Delsarte–Yudin bounds for 69 particles on the sphere S² with the long-range repulsion −r

N = 69 classical particles lie on the unit sphere in ℝ³, and r is the chord between two. The energy E sums −r over all 2346 pairs, and E₀ is its minimum.

Bounds are rounded outwards (lower ones down, upper ones up). Gaps come from the printed bounds, and shares of the gap are rounded so that they add up.

With t = x·y = 1 − r²/2, a pair has f(t) = −(2 − 2t)^(1/2). The zonal polynomials of S² are P₁ = t, P₂ = (3t² − 1)/2, P₃ = (5t³ − 3t)/2, P₄ = (35t⁴ − 30t² + 3)/8, P₅ = (63t⁵ − 70t³ + 15t)/8, P₆ = (231t⁶ − 315t⁴ + 105t² − 5)/16, P₇ = (429t⁷ − 693t⁵ + 315t³ − 35t)/16, … By the addition theorem, each structure factor S_k = 1 + (2/69) Σ_pairs P_k(t) is a sum of squares. For h = Σ c_k P_k,
E = 2380.5 c₀ − 34.5 h(1) + Σ_pairs (f − h) + 34.5 Σ_(k≥1) c_k S_k,
so E₀ ≥ 2380.5 c₀ − 34.5 h(1) if h ≤ f and c₁, c₂, … ≥ 0.

Where should h touch f? The uniform moments are ⟨t^j⟩ = 0, 1/3, 0, 1/5, 0, 1/7, 0, 1/9, 0, … If S₁ to S_m vanished, a particle's 68 partners would have Σ t^j = 69⟨t^j⟩ − 1 = −1, 22, −1, 64/5, −1, 62/7, −1, 20/3, −1, … up to j = m. Rule m, the Gauss or Radau quadrature for these sums, puts w partners at each root t of a polynomial. As f's derivatives are nonnegative, its Hermite interpolant there is an h ≤ f. Each has c_k ≥ 0, and proves E₀ ≥ 34.5 Σ w f. The last column is the rule's own 1 + Σ w P_(m+1)(t), which no real configuration can make negative. The table skips some m, and its entries are calculated from the unrounded t and w.
m | polynomial | t (w) | f(t) | lower bound | S_(m+1)
1 | 68t + 1 | −0.015 (68) | −1.425 | −3343 | −33
2 | (t + 1)(67t − 21) | −1 (16.99), 0.313 (51.01) | −2.000, −1.172 | −3234.5 | −36
3 | 65t² + 2t − 21 | −0.584 (33.96), 0.553 (34.04) | −1.780, −0.9453 | −3195.5 | −25
4 | (t + 1)(105t² − 38t − 21) | −1 (7.54), −0.301 (34.79), 0.663 (25.67) | −2.000, −1.613, −0.8205 | −3183.4 | −26
7 | 1855t⁴ + 140t³ − 1530t² − 60t + 147 | −0.864 (11.76), −0.353 (22.05), 0.314 (22.09), 0.828 (12.1) | −1.931, −1.645, −1.172, −0.5863 | −3172.49 | −17
10 | (t + 1)(3003t⁵ − 945t⁴ − 2730t³ + 630t² + 455t − 45) | −1 (1.86), −0.809 (10.71), −0.409 (16.27), 0.092 (17.49), 0.561 (14.14), 0.879 (7.54) | −2.000, −1.902, −1.678, −1.348, −0.9374, −0.4910 | −3170.919 | −13
13 | degree 7 | −0.953 (4.14), −0.760 (8.96), −0.448 (12.31), −0.066 (13.65), 0.323 (12.83), 0.659 (10.1), 0.895 (6.01) | −1.976, −1.876, −1.702, −1.460, −1.164, −0.8257, −0.4584 | −3170.6804 | −3.9
14 | degree 8 | −1 (0.9), −0.906 (5.4), …, 0.342 (12.2), 0.665 (9.78), 0.896 (5.94) | −2.000, −1.952, …, −1.147, −0.8187, −0.4570 | −3170.6748 | 3.7
At m = 15, the rule has a root outside (−1, 1). Rule 14 has S₁₆ = 16, S₁₇ = −4.3, S₁₈ = −3.9, S₁₉ = 0.87, S₂₀ = −0.23.

For an explicit h of degree 7, round the nodes to −0.9, −0.9, −0.4, −0.4, 0.3, 0.3, 0.8, 0.8 (doubled where h is tangent). Calculated unrounded and shown to 5 decimals, f's divided differences are
order 0: −1.94936, −1.94936, −1.67332, −1.67332, −1.18322, −1.18322, −0.63246, −0.63246
order 1: 0.51299, 0.55208, 0.59761, 0.70015, 0.84515, 1.10152, 1.58114
order 2: 0.07818, 0.09107, 0.14648, 0.20715, 0.51273, 0.95924
order 3: 0.02579, 0.04617, 0.08668, 0.25465, 0.89301
order 4: 0.01698, 0.03375, 0.13998, 0.53196
order 5: 0.01398, 0.06249, 0.32665
order 6: 0.02853, 0.15539
order 7: 0.07462
h = −1.94936 + 0.51299(t + 0.9) + 0.07818(t + 0.9)² + 0.02579(t + 0.9)²(t + 0.4) + 0.01698(t + 0.9)²(t + 0.4)² + 0.01398(t + 0.9)²(t + 0.4)²(t − 0.3) + 0.02853(t + 0.9)²(t + 0.4)²(t − 0.3)² + 0.07462(t + 0.9)²(t + 0.4)²(t − 0.3)²(t − 0.8)
= −1.41469 + 0.70762t + 0.18601t² + 0.08528t³ − 0.00076t⁴ + 0.0218t⁵ + 0.11808t⁶ + 0.07462t⁷
= −1.33597 + 0.793 P₁ + 0.1798 P₂ + 0.07546 P₃ + 0.03663 P₄ + 0.01807 P₅ + 0.00818 P₆ + 0.00278 P₇.
Here f − h = (t + 0.9)²(t + 0.4)²(t − 0.3)²(t − 0.8)² f⁽⁸⁾(ξ)/40320 ≥ 0, h(1) = −0.22205 and E₀ ≥ −3172.7.

Rule 14 violates S₁₇ ≥ 0. Linear programs go further, with h ≤ f proved in interval arithmetic.
degree | k > 14 held at S_k ≈ 0 | nearest shells t (w) with w ≥ 0.01, uncertified | lower bound | next S_k ≤ −0.002 (k ≤ 38) | seconds
17 | 17 | 0.344 (12.13), 0.665 (9.76), 0.896 (5.94) | −3170.6745 | S₁₈ = −8.2 | 0.1
18 | 17, 18 | 0.35 (11.81), 0.666 (9.68), 0.896 (5.92) | −3170.6737 | S₁₉ = −7.9 | 0.1
19 | 17, 18, 19 | 0.364 (10.92), 0.668 (9.54), 0.896 (5.91) | −3170.6728 | S₂₀ = −8.2 | 0.2
20 | 17, 18, 19, 20 | 0.397 (8.25), 0.671 (9.29), 0.896 (5.89) | −3170.6716 | S₂₁ = −7.8 | 0.2
38 | 17, 18, 19, 20, 21, 22, 23, 24, 25, 29, 33, 34, 35, 36, 37, 38 | 0.612 (5.47), 0.704 (5.05), 0.897 (5.78) | −3170.6679 | – | 0.4

The best of 1000 numerical descents has, numerically, the point group D3, 12 kinds of site and the Delaunay coordinations 5 (×12), 6 (×57), with t from −0.989 to 0.913. Its verified energy gives −3170.6679 ≤ E₀ ≤ −3170.6473. Random positions average −3128.00, so the correlation energy (the amount that the upper bound saves) is 42.65. Relative to the correlation energy, the gap is 404% at degree 1, 150% at 2, 58% at 3, 30% at 4, 4.3% at 7, 0.64% at 10, 0.078% at 13, 0.064% at 14, 0.064% at 17, 0.062% at 18, 0.060% at 19, 0.057% at 20 and 0.048% at 38.

Of the remaining gap of 0.0206, Σ (f − h) supplies 36.6% (all shares are uncertified, and from unrounded values). Here the trial's pairs are assigned to the relaxed optimum's nearest shell in t, for the first 7 of 16:
r | partners, relaxed | partners, trial | share of gap
0.454 | 5.78 | 5.83 | 33.6%
0.769 | 5.05 | 4.96 | 2.5%
0.880 | 5.47 | 5.83 | 0.3%
1.130 | 7.66 | 5.83 | 0.1%
1.210 | 2.97 | 4.61 | under 0.1%
1.279 | 2.93 | 3.57 | under 0.1%
1.434 | 7.03 | 5.22 | under 0.1%
The S_k supply 63.4%, with 26.5% from those that the next table leaves out. Forbidding P_k at degree 38 adds the last column to the relative gap. A 0 means zero within the solvers' tolerance.
k | c_k | relaxed S_k | trial S_k | share of gap | loss
1 | 0.798 | 0 | 0 | 0% | 2600%
2 | 0.187 | 0 | 2.7×10⁻⁷ | under 0.1% | 328%
11 | 0.00136 | 0 | 0.035 | 8.0% | 0.48%
12 | 0.000651 | 0 | 0.053 | 5.9% | 0.21%
13 | 0.000256 | 0 | 0.012 | 0.5% | 0.069%
14 | 6.40×10⁻⁵ | 0 | 1.8 | 18.9% | 0.0016%
15 | 0 | 8.9 | 7.3 | 0% | 0
16 | 0 | 4.2 | 2.2 | 0% | 0
17 | 2.69×10⁻⁵ | 0 | 0.80 | 3.6% | 0.0074%

No slack term can exceed the gap, so a ground state has every r ≥ 0.2 (by interval bounds on the last f − h; the trial's least is 0.418) and S₁ ≤ 0.0206/(34.5c₁) ≤ 0.00075, or |Σx| ≤ 0.23.